Order of two Bloch levels at Γ in a rectangular lattice with plane group p2mm

A particle in the infinite continuum has H = −∇² + V, with

V = C₁ − 0.8 C₂
C₁ = cos x
C₂ = cos x cos y

The coordinates are the phases bᵢ·r of the cell's reciprocal basis, so ∇² = ∂x² + 2∂y², with energies in units of ħ²b₁²/2m. Reciprocal vectors G = (h, j) have integer entries, and |G|² = h² + 2j².

At Bloch vector k = (0, 0), sector A is odd under (x, y) → (−x, y) and (−x, −y). Sector B is even under (−x, y) and (−x, −y). Bound their lowest levels, E_A and E_B, and Δ = E_B − E_A.

Bounds are rounded outwards (lower ones down, upper ones up). Percentages, and bounds on Δ for this V, come from the printed numbers.

Term by term, V ≥ v = −(1×1 + 0.8×1) = −1.8.

Sector A has symmetrized waves of kinetic energy 1, 3, 4, …, of which six are needed.

function | kinetic energy t | mean square
f₁ = sin x | 1 | 1/2
f₂ = sin x cos y | 3 | 1/4
f₃ = sin 2x | 4 | 1/2
f₄ = sin 2x cos y | 6 | 1/4
f₅ = sin 3x | 9 | 1/2
f₆ = sin 3x cos y | 11 | 1/4

C₁f₁ = (1/2) f₃
C₂f₁ = (1/2) f₄
Vf₁ = 0.5 f₃ − 0.4 f₄
C₁f₃ = (1/2) f₁ + (1/2) f₅
C₂f₃ = (1/2) f₂ + (1/2) f₆
Vf₃ = 0.5 f₁ − 0.4 f₂ + 0.5 f₅ − 0.4 f₆

So f₁ has energy θ = 1, and squared couplings (after normalization) w₃ = 0.5² = 0.25 and w₄ = 0.4²/2 = 0.08. Orthogonal to f₁ and f₃, H ≥ t + v ≥ 3 − 1.8 = 1.2. So E = 0.886 is a lower bound if the Schur complement of H − E on f₁ and f₃ is nonnegative. Each other function lowers that by at most the product of its couplings over t + v − E, which leaves 1/2 × [[a, b], [b, c]], with
a = 0.114 − 0.08/3.314 ≥ 0.0898
c = 3.114 − 0.08/0.314 − 0.25/6.314 − 0.08/8.314 ≥ 2.81
b = 0.5
As a > 0 and ac ≥ b², E_A ≥ 0.886. From above, f₁ + u f₃ has energy (1 + u + 4 u²)/(1 + u²), and u = −0.16 gives E_A ≤ 0.919.

Sector B starts at t = 0, 1, 2, …, of which six are needed.

function | t | mean square
g₁ = 1 | 0 | 1
g₂ = cos x | 1 | 1/2
g₃ = cos y | 2 | 1/2
g₄ = cos x cos y | 3 | 1/4
g₅ = cos 2x | 4 | 1/2
g₆ = cos 2x cos y | 6 | 1/4

C₁g₁ = g₂
C₂g₁ = g₄
Vg₁ = g₂ − 0.8 g₄
C₁g₂ = (1/2) g₁ + (1/2) g₅
C₂g₂ = (1/2) g₃ + (1/2) g₆
Vg₂ = 0.5 g₁ − 0.4 g₃ + 0.5 g₅ − 0.4 g₆

Here θ = 0, and w₂ = 1²/2 = 0.5 and w₄ = 0.8²/4 = 0.16. Keeping g₁ and g₂, with E = −0.52 below 2 − 1.8:
a = 0.52 − 0.16/1.72 ≥ 0.426
c = 0.76 − 0.08/0.72 − 0.125/2.72 − 0.04/4.72 ≥ 0.594
b = 0.5
As a > 0 and ac ≥ b², E_B ≥ −0.52. From above, g₁ + u g₂ has energy (u + 0.5 u²)/(1 + 0.5 u²), and u = −0.73 gives E_B ≤ −0.36.

So far −1.439 ≤ Δ ≤ −1.246, which already puts B lower. Now let P project on a sector's n functions of least kinetic energy, listed above or not. Ritz's upper bound ignores the rest. Schur's lower bound keeps the couplings to them, but lowers V to −1.8 among them. Aronszajn's lowers W = V + 1.8 ≥ 0 to WP(PWP)⁻¹PW, and also bounds the second level, which Temple's inequality needs.

sector | n | Ritz (upper) | Schur | Aronszajn | Temple | (upper − best lower)/splitting | time
A | 1 | 1.00 | 0.79 | 0.81 | −0.66 | 14% | 2 ms
A | 3 | 0.918 | 0.890 | 0.891 | 0.868 | 2.0% | 2 ms
A | 7 | 0.899204 | 0.899175 | 0.899176 | 0.899021 | 0.0021% | 2 ms
A | 17 | 0.89917836 | 0.89917835 | 0.89917835 | 0.89917832 | 7.4×10⁻⁷% | 2 ms
B | 1 | 0.00 | −1.23 | −1.02 | −3.31 | 75% | 2 ms
B | 3 | −0.38 | −0.52 | −0.49 | −0.55 | 8.1% | 2 ms
B | 7 | −0.45457 | −0.45521 | −0.45516 | −0.45786 | 0.044% | 2 ms
B | 16 | −0.45510409 | −0.45510419 | −0.45510419 | −0.45510541 | 7.4×10⁻⁶% | 2 ms

Hence −1.35428255 ≤ Δ ≤ −1.35428244, and B is lower. Among all the levels at this k (uncertified), E_A is band 2 and E_B is band 1.

First-order perturbation theory gives Δ = −1. Second order gives 1 − 0.25/3 − 0.08/5 ≈ 0.9007 for A, which is provably too high, by about 0.11% of |Δ|. For B it gives 0 − 0.5/1 − 0.16/3 ≈ −0.5533, which is provably too low, by about 7.3% of |Δ|.

By Hellmann–Feynman, ⟨C⟩ is a level's slope in that term's amplitude. Every term has mean 0 in f₁ and g₁. The means in the converged states are uncertified, and the last column is proved.

term | mean in state A | in state B | Δ without the term
C₁ | −0.17 | −0.64 | [−1.04, −1.03]
C₂ | 0.05 | 0.19 | [−1.30, −1.29]